Eleven impenetrable particles of unequal masses

Point particles of masses 2, 6, 2, 6, 3, 6, 3, 3, 3, 2 and 6 keep that order in a hard box of length 1. H = −Σ(1/mᵢ)∂ᵢ², and ψ vanishes at every contact, so this is a billiard in an 11-simplex. Bound its ground energy E, in units of π².

Bounds are rounded outwards (lower ones down, upper ones up). Percentages come from the printed bounds.

Equal masses m are free fermions with E = 506/m, and adding mass lowers E, so 253/3 ≤ E ≤ 253.

Let s₀, …, s₁₁ be the gaps. Their product φ is positive, and its local energy Hφ/φ, whose minimum is a lower bound (Barta), is 1/(s₀s₁) + 1/(3s₁s₂) + 1/(s₂s₃) + 1/(3s₃s₄) + 2/(3s₄s₅) + 1/(3s₅s₆) + 2/(3s₆s₇) + 2/(3s₇s₈) + 2/(3s₈s₉) + 1/(s₉s₁₀) + 1/(3s₁₀s₁₁). Apply AM–GM with the weights (8, 2, 7, 3, 6, 3, 5, 5, 5, 6, 5)/55. The resulting monomial is least at s = (8, 10, 9, 10, 9, 9, 8, 10, 10, 11, 11, 5)/110, so π²E ≥ 8×55³/(5⁵·8¹⁶·9²⁷·10⁴⁰·11²²·12⁸·14⁷·15¹⁵·16⁸·18¹²·30⁵)^(1/55), or E ≥ 96.48.

Dropping the kinetic energy of every (k + 1)-th particle turns it into a wall that may stand anywhere. A block between walls costs e/length², and by Hölder the blocks together cost at least (Σ∛e)³. Unequal blocks are triangles and tetrahedra, certified by finite elements. Their e and all cube roots are rounded down.

k | frozen particles | blocks' masses and e | cost
1 | 1, 3, 5, 7, 9, 11 | (6) 1/6; (6) 1/6; (6) 1/6; (3) 1/3; (2) 1/2 | (0.550 + 0.550 + 0.550 + 0.693 + 0.793)³ ≥ 30.84
1 | 2, 4, 6, 8, 10 | (2) 1/2; (2) 1/2; (3) 1/3; (3) 1/3; (3) 1/3; (6) 1/6 | (0.793 + 0.793 + 0.693 + 0.693 + 0.693 + 0.550)³ ≥ 74.88
2 | 1, 4, 7, 10 | (6, 2) 1.555; (3, 6) 1.214; (3, 3) 5/3; (6) 1/6 | (1.158 + 1.066 + 1.185 + 0.550)³ ≥ 62.05
2 | 2, 5, 8, 11 | (2) 1/2; (2, 6) 1.555; (6, 3) 1.214; (3, 2) 2.062 | (0.793 + 1.158 + 1.066 + 1.272)³ ≥ 78.89
2 | 3, 6, 9 | (2, 6) 1.555; (6, 3) 1.214; (3, 3) 5/3; (2, 6) 1.555 | (1.158 + 1.066 + 1.185 + 1.158)³ ≥ 95.25
3 | 1, 5, 9 | (6, 2, 6) 3.514; (6, 3, 3) 3.752; (2, 6) 1.555 | (1.520 + 1.553 + 1.158)³ ≥ 75.74
3 | 2, 6, 10 | (2) 1/2; (2, 6, 3) 4.622; (3, 3, 3) 14/3; (6) 1/6 | (0.793 + 1.665 + 1.671 + 0.550)³ ≥ 102.4
3 | 3, 7, 11 | (2, 6) 1.555; (6, 3, 6) 2.964; (3, 3, 2) 5.427 | (1.158 + 1.436 + 1.757)³ ≥ 82.36
3 | 4, 8 | (2, 6, 2) 5.418; (3, 6, 3) 3.907; (3, 2, 6) 4.358 | (1.756 + 1.575 + 1.633)³ ≥ 122.3

Each particle moves in k of its k + 1 rows, so E ≥ 30.84 + 74.88 ≥ 105.7, E ≥ (62.05 + 78.89 + 95.25)/2 ≥ 118.0 and E ≥ (75.74 + 102.4 + 82.36 + 122.3)/3 ≥ 127.6. From above, try Πsᵃ, with a power a for each gap.

gap | adjacent Σ1/m | a | Σ(1/m)/(2a − 1) | mean s
s₀ | 1/2 | 3/2 | 1/4 | 4/47.5 = 0.084
s₁ | 1/2 + 1/6 = 2/3 | 3/2 | 1/3 | 4/47.5 = 0.084
s₂ | 1/6 + 1/2 = 2/3 | 3/2 | 1/3 | 4/47.5 = 0.084
s₃ | 1/2 + 1/6 = 2/3 | 3/2 | 1/3 | 4/47.5 = 0.084
s₄ | 1/6 + 1/3 = 1/2 | 3/2 | 1/4 | 4/47.5 = 0.084
s₅ | 1/3 + 1/6 = 1/2 | 3/2 | 1/4 | 4/47.5 = 0.084
s₆ | 1/6 + 1/3 = 1/2 | 3/2 | 1/4 | 4/47.5 = 0.084
s₇ | 1/3 + 1/3 = 2/3 | 3/2 | 1/3 | 4/47.5 = 0.084
s₈ | 1/3 + 1/3 = 2/3 | 3/2 | 1/3 | 4/47.5 = 0.084
s₉ | 1/3 + 1/2 = 5/6 | 7/4 | 1/3 | 4.5/47.5 = 0.095
s₁₀ | 1/2 + 1/6 = 2/3 | 3/2 | 1/3 | 4/47.5 = 0.084
s₁₁ | 1/6 | 1 | 1/6 | 3/47.5 = 0.063

With Σ(2a + 1) = 47.5 and the fourth column's sum, Dirichlet's integral gives π²E ≤ 46.5×45.5×(7/2)/4. A polynomial factor improves on it:

degree | terms | E ≤ | excess over 127.6 | time
0 | 1 | 187.6 | 47% | 5 ms
1 | 12 | 185.9 | 46% | 6 ms
2 | 78 | 171.9 | 35% | 10 ms
3 | 364 | 168.2 | 32% | 0.2 s

So 127.6 ≤ E ≤ 168.2, where the lower bound is that of k = 3. The last trial state has the mean gaps (0.079, 0.087, 0.088, 0.088, 0.080, 0.080, 0.081, 0.088, 0.088, 0.096, 0.088, 0.057).